Where Temple's bound loses for ¹A₁, ³A₁ and ³E in LiH₆⁷⁺ (centred octahedron, R = 1.5 bohr)

Two electrons move in the continuum around fixed nuclei: Li and H(2) are the poles of a regular octahedron and H(3), H(4), H(5) and H(6) go round its equator, all at a distance R from H(1) at its centre, where R = 1.5. In atomic units Ĥ = h₁ + h₂ + 1/r₁₂, with h = −∇²/2 − 1/r_H(1) − 3/r_Li − 1/r_H(2) − 1/r_H(3) − 1/r_H(4) − 1/r_H(5) − 1/r_H(6). Energies omit the nuclear repulsion, 5·1/1.5 + 3/1.5 + 8·1/2.1213 + 4·3/2.1213 + 2·1/3 + 3/3 ≈ 16.428. The point group is C4v, with H(1) at (0, 0, −0.33), Li at (0, 0, 1.17), H(2) at (0, 0, −1.83) and H(3) at (1.50, 0, −0.33) and the others placed by symmetry. In each of the sectors ¹A₁ (totally symmetric), ³A₁ and ³E (transforming like x), the levels are E₀ ≤ E₁ ≤ …, with each multiplet counted once. How is a trial function's residual spread over kinetic energy, and what does weighting it gain?

Bounds are rounded outwards (lower ones and ρ down, upper ones up), and gaps and percentages come from the printed numbers. Gaps, w and w·m are rounded up, and shares of ‖r‖² down.

Certified lower bounds on the levels of h include −7.437 (1a₁), −5.382 (2a₁), −4.347 (1e), −3.867 (3a₁), −3.578 (4a₁), −3.363 (2e) and −2.537 (3e). Their sums bound the levels of Ĥ, as the repulsion is positive. Bazley's projection, 1/r₁₂ ≥ (Q r₁₂ Q)⁻¹ with Q spanned by the pairs of 29 orbitals, restores part of it:

sector | some low configurations without repulsion | Bazley's E₀ ≥ | Bazley's E₁ ≥
¹A₁ | (1a₁)² −14.874, 1a₁ 2a₁ −12.819, 1a₁ 3a₁ −11.304 | −13.380 | −12.076
³A₁ | 1a₁ 2a₁ −12.819, 1a₁ 3a₁ −11.304, 1a₁ 4a₁ −11.015 | −12.207 | −10.810
³E | 1a₁ 1e −11.784, 1a₁ 2e −10.800, 1a₁ 3e −9.974 | −11.209 | −10.182

For a normalized ψ of K symmetrized correlated Gaussians, λ = ⟨Ĥ⟩ is an upper bound and r = (Ĥ − λ)ψ is the residual. If λ < ρ ≤ E₁, then (Ĥ − E₀)(Ĥ − ρ) ≥ 0, which gives Temple's E₀ ≥ λ − ‖r‖²/(ρ − λ). Even with half its kinetic energy, h is certified to stay above −15. So with T the electrons' kinetic energy and any s > 0, Ĥ + c ≥ (T + s)/2 for c = 30 + s/2. Dividing the product by Ĥ + c discounts the residual's short wavelengths, and gives the weighted bound E₀ ≥ λ − μ(ρ + c)/(ρ − λ) for a certified μ ≥ 2⟨r|(T + s)⁻¹|r⟩. Both norms are rounded up far enough to cover the rounding of λ.

Both norms come from m(t) = ⟨r|exp(−tT)|r⟩, in which kinetic energies above about 1/t are damped: ‖r‖² = m(0), and μ must be at least 2∫exp(−st)m(t)dt over t > 0. That integrand is convex, so trapezoids overestimate it, and any μ ≥ Σ w·m will do. The weight w is exp(−st) times the lengths of the intervals beside t, with 2/s for the unbounded one. Each sector's first table has m for several bases, and that sum for the largest, all rounded up. Its second compares some smaller bases' gaps with their error, estimated by the height δ of their λ above the best one.

¹A₁ has ρ = −12.076, s = 10 and c = 35:

t | m, K = 8 | m, K = 32 | m, K = 128 | w | w·m
0 | 14.8 | 3.72 | 0.674 | 1.00×10⁻⁶ | 6.74×10⁻⁷
1×10⁻⁶ | not computed | not computed | 0.128 | 5.00×10⁻⁶ | 6.40×10⁻⁷
5×10⁻⁶ | not computed | not computed | 0.0470 | 1.90×10⁻⁵ | 8.93×10⁻⁷
2×10⁻⁵ | not computed | 0.884 | 0.0180 | 9.50×10⁻⁵ | 1.71×10⁻⁶
0.0001 | 7.26 | 0.259 | 0.00510 | 0.000480 | 2.45×10⁻⁶
0.0005 | 3.09 | 0.0934 | 0.00137 | 0.00190 | 2.61×10⁻⁶
0.002 | 1.13 | 0.0377 | 0.000397 | 0.00932 | 3.71×10⁻⁶
0.01 | 0.300 | 0.00963 | 8.46×10⁻⁵ | 0.0435 | 3.69×10⁻⁶
0.05 | 0.0606 | 0.00194 | 1.46×10⁻⁵ | 0.116 | 1.70×10⁻⁶
0.2 | 0.0117 | 0.000288 | 1.96×10⁻⁶ | 0.0474 | 9.30×10⁻⁸

The sum is at most 1.82×10⁻⁵. With μ = 1.82×10⁻⁵ and λ = −13.241013 the gap is 1.82×10⁻⁵·22.924/1.165013 ≤ 0.000359, against Temple's 0.674/1.165013 ≤ 0.579. So E₀ ∈ [−13.241372, −13.241013].

K | λ | δ | ‖r‖² | μ | Temple gap/δ | weighted gap/δ
1 | −12.407 | 0.834 | 37.3 | 1.15 | 135 | 95
2 | −12.986 | 0.255 | 34.4 | 0.393 | 148 | 39
4 | −13.159 | 0.0820 | 23.4 | 0.132 | 263 | 34
8 | −13.216 | 0.0250 | 14.8 | 0.0419 | 519 | 34

³A₁ has ρ = −10.81, s = 10 and c = 35:

t | m, K = 8 | m, K = 32 | m, K = 128 | w | w·m
0 | 11.8 | 3.29 | 0.564 | 5.00×10⁻⁶ | 2.82×10⁻⁶
5×10⁻⁶ | not computed | not computed | 0.0521 | 2.00×10⁻⁵ | 1.05×10⁻⁶
2×10⁻⁵ | not computed | not computed | 0.0257 | 9.50×10⁻⁵ | 2.45×10⁻⁶
0.0001 | not computed | 0.406 | 0.00765 | 0.000480 | 3.68×10⁻⁶
0.0005 | 2.70 | 0.193 | 0.00211 | 0.00190 | 4.01×10⁻⁶
0.002 | 0.870 | 0.0726 | 0.000697 | 0.00932 | 6.50×10⁻⁶
0.01 | 0.327 | 0.0170 | 0.000184 | 0.0435 | 8.01×10⁻⁶
0.05 | 0.0760 | 0.00314 | 3.65×10⁻⁵ | 0.116 | 4.24×10⁻⁶
0.2 | 0.0141 | 0.000500 | 4.53×10⁻⁶ | 0.0474 | 2.15×10⁻⁷

The sum is at most 3.30×10⁻⁵. With μ = 3.30×10⁻⁵ and λ = −12.196068 the gap is 3.30×10⁻⁵·24.19/1.386068 ≤ 0.000576, against Temple's 0.564/1.386068 ≤ 0.407. So E₀ ∈ [−12.196644, −12.196068].

K | λ | δ | ‖r‖² | μ | Temple gap/δ | weighted gap/δ
1 | −11.436 | 0.760 | 25.5 | 0.968 | 54 | 49
2 | −11.986 | 0.210 | 24.7 | 0.316 | 100 | 31
4 | −12.122 | 0.0741 | 17.5 | 0.102 | 180 | 25
8 | −12.168 | 0.0281 | 11.8 | 0.0430 | 309 | 27
32 | −12.1948 | 0.00127 | 3.29 | 0.00270 | 1871 | 37

³E has ρ = −10.182, s = 10 and c = 35:

t | m, K = 8 | m, K = 32 | m, K = 128 | w | w·m
0 | 8.12 | 2.86 | 0.485 | 5.00×10⁻⁶ | 2.43×10⁻⁶
5×10⁻⁶ | not computed | not computed | 0.0403 | 2.00×10⁻⁵ | 8.06×10⁻⁷
2×10⁻⁵ | not computed | not computed | 0.0211 | 9.50×10⁻⁵ | 2.01×10⁻⁶
0.0001 | not computed | 0.262 | 0.00652 | 0.000480 | 3.13×10⁻⁶
0.0005 | 1.14 | 0.111 | 0.00223 | 0.00190 | 4.24×10⁻⁶
0.002 | 0.514 | 0.0422 | 0.000958 | 0.00932 | 8.93×10⁻⁶
0.01 | 0.254 | 0.0139 | 0.000346 | 0.0435 | 1.51×10⁻⁵
0.05 | 0.0644 | 0.00322 | 9.22×10⁻⁵ | 0.116 | 1.07×10⁻⁵
0.2 | 0.0117 | 0.000519 | 1.42×10⁻⁵ | 0.0474 | 6.74×10⁻⁷

The sum is at most 4.81×10⁻⁵. With μ = 4.81×10⁻⁵ and λ = −11.19408 the gap is 4.81×10⁻⁵·24.818/1.01208 ≤ 0.00118, against Temple's 0.485/1.01208 ≤ 0.480. So E₀ ∈ [−11.19526, −11.19408].

K | λ | δ | ‖r‖² | μ | Temple gap/δ | weighted gap/δ
1 | −10.434 | 0.760 | 23.2 | 0.919 | 121 | 119
2 | −10.992 | 0.202 | 23.2 | 0.312 | 142 | 47
4 | −11.129 | 0.0651 | 16.8 | 0.0918 | 273 | 37
8 | −11.173 | 0.0211 | 8.12 | 0.0301 | 388 | 36

At most 2.72 m(t) of ‖r‖² can lie at kinetic energies T < 1/t, so the rest lies higher. That share is shown for the largest basis, using a lower bound on its ‖r‖². The table also gives the factors by which the error and the two norms fall as K grows, and the enclosure's width relative to the ionization energy (the ion's ground energy, from a separate trial function, less this level's upper bound: −7.434 + 13.241 = 5.807 for ¹A₁, −7.434 + 12.196 = 4.762 for ³A₁, −7.434 + 11.194 = 3.760 for ³E).

sector | share of ‖r‖² | K | δ falls by | μ by | ‖r‖² by | width | seconds for the largest basis
¹A₁ | 1 − 2.72·0.0470/0.673 ≥ 81% at T > 200000 | 2 → 8 | 10 | 9.4 | 2.3 | 0.0062% | 130
³A₁ | 1 − 2.72·0.0521/0.563 ≥ 74% at T > 200000 | 4 → 32 | 58 | 38 | 5.3 | 0.012% | 110
³E | 1 − 2.72·0.0403/0.484 ≥ 77% at T > 200000 | 2 → 8 | 9.6 | 10 | 2.9 | 0.031% | 66